Anticommutation bounds for the Kitaev model on a trivalent cage of 4 triangles and 6 hexagons

With Pauli matrices X, Y, Z on 16 sites, H is the sum of
2XᵢXⱼ on i–j = 1–16, 2–4, 3–13, 5–11, 6–7, 8–9, 10–12, 14–15
YᵢYⱼ on i–j = 1–2, 3–4, 5–6, 7–8, 9–15, 10–11, 12–13, 14–16
ZᵢZⱼ on i–j = 1–7, 2–3, 4–5, 6–8, 9–10, 11–12, 13–14, 15–16
Bound its lowest eigenvalue E₀.

Bounds are rounded outwards (lower ones down, upper ones up). Percentages come from the printed bounds.

The 24 terms alone give E₀ ≥ −8×2 − 16×1 = −32. If strings P anticommute in pairs, (Σ cP)² = Σ c². Split H into such groups, and add up their minima:
  2X₁X₁₆ + Y₁Y₂ + Z₁Z₇ ≥ −√6
  2X₂X₄ + Y₃Y₄ + Z₂Z₃ ≥ −√6
  2X₃X₁₃ + Y₁₂Y₁₃ + Z₁₃Z₁₄ ≥ −√6
  2X₅X₁₁ + Y₅Y₆ + Z₄Z₅ ≥ −√6
  2X₆X₇ + Y₇Y₈ + Z₆Z₈ ≥ −√6
  2X₈X₉ + Y₉Y₁₅ + Z₉Z₁₀ ≥ −√6
  2X₁₀X₁₂ + Y₁₀Y₁₁ + Z₁₁Z₁₂ ≥ −√6
  2X₁₄X₁₅ + Y₁₄Y₁₆ + Z₁₅Z₁₆ ≥ −√6
So E₀ ≥ −8×√6 ≥ −19.596.

From above, take a stabilizer state with X₁X₁₆ = X₂X₄ = X₃X₁₃ = X₅X₁₁ = X₆X₇ = X₈X₉ = X₁₀X₁₂ = X₁₄X₁₅ = −1. The other 16 terms average 0, as each anticommutes with one of these (Y₁Y₂ with X₁X₁₆, Y₃Y₄ with X₂X₄, Y₅Y₆ with X₅X₁₁, Y₇Y₈ with X₆X₇, Y₉Y₁₅ with X₈X₉, Y₁₀Y₁₁ with X₅X₁₁, Y₁₂Y₁₃ with X₃X₁₃, Y₁₄Y₁₆ with X₁X₁₆, …). So E₀ ≤ −8×2 = −16.

A Lanczos vector on 65,536 states certifies E₀ ≤ −18.16429. Relative to that upper bound, the groups are 7.9% off and the stabilizer state 12%. A moment bound minimizes ⟨H⟩ requiring only ⟨O†O⟩ ≥ 0, for O in the span of 1 and:
  the 48 single Paulis (6 moments after symmetry): no gain over −32
  the 24 terms, knowing only which anticommute (Lovász): E₀ ≥ −19.596, 7.9% off
  the terms, with their true products (66 moments): E₀ ≥ −19.596, 7.9% off
  + all strings on a site or bond (99 moments): E₀ ≥ −19.596, 7.9% off
  + products of touching terms (300 moments, 0.2 s): E₀ ≥ −18.307, 0.79% off
  + products of any two terms (1602 moments, 13 s): E₀ ≥ −18.1675, 0.018% off

Uncertified means of each type of term:
term | Lovász | last relaxation | a ground state
XX | −0.816 | −0.851 | −0.851
YY | −0.408 | −0.285 | −0.284
ZZ | −0.408 | −0.285 | −0.284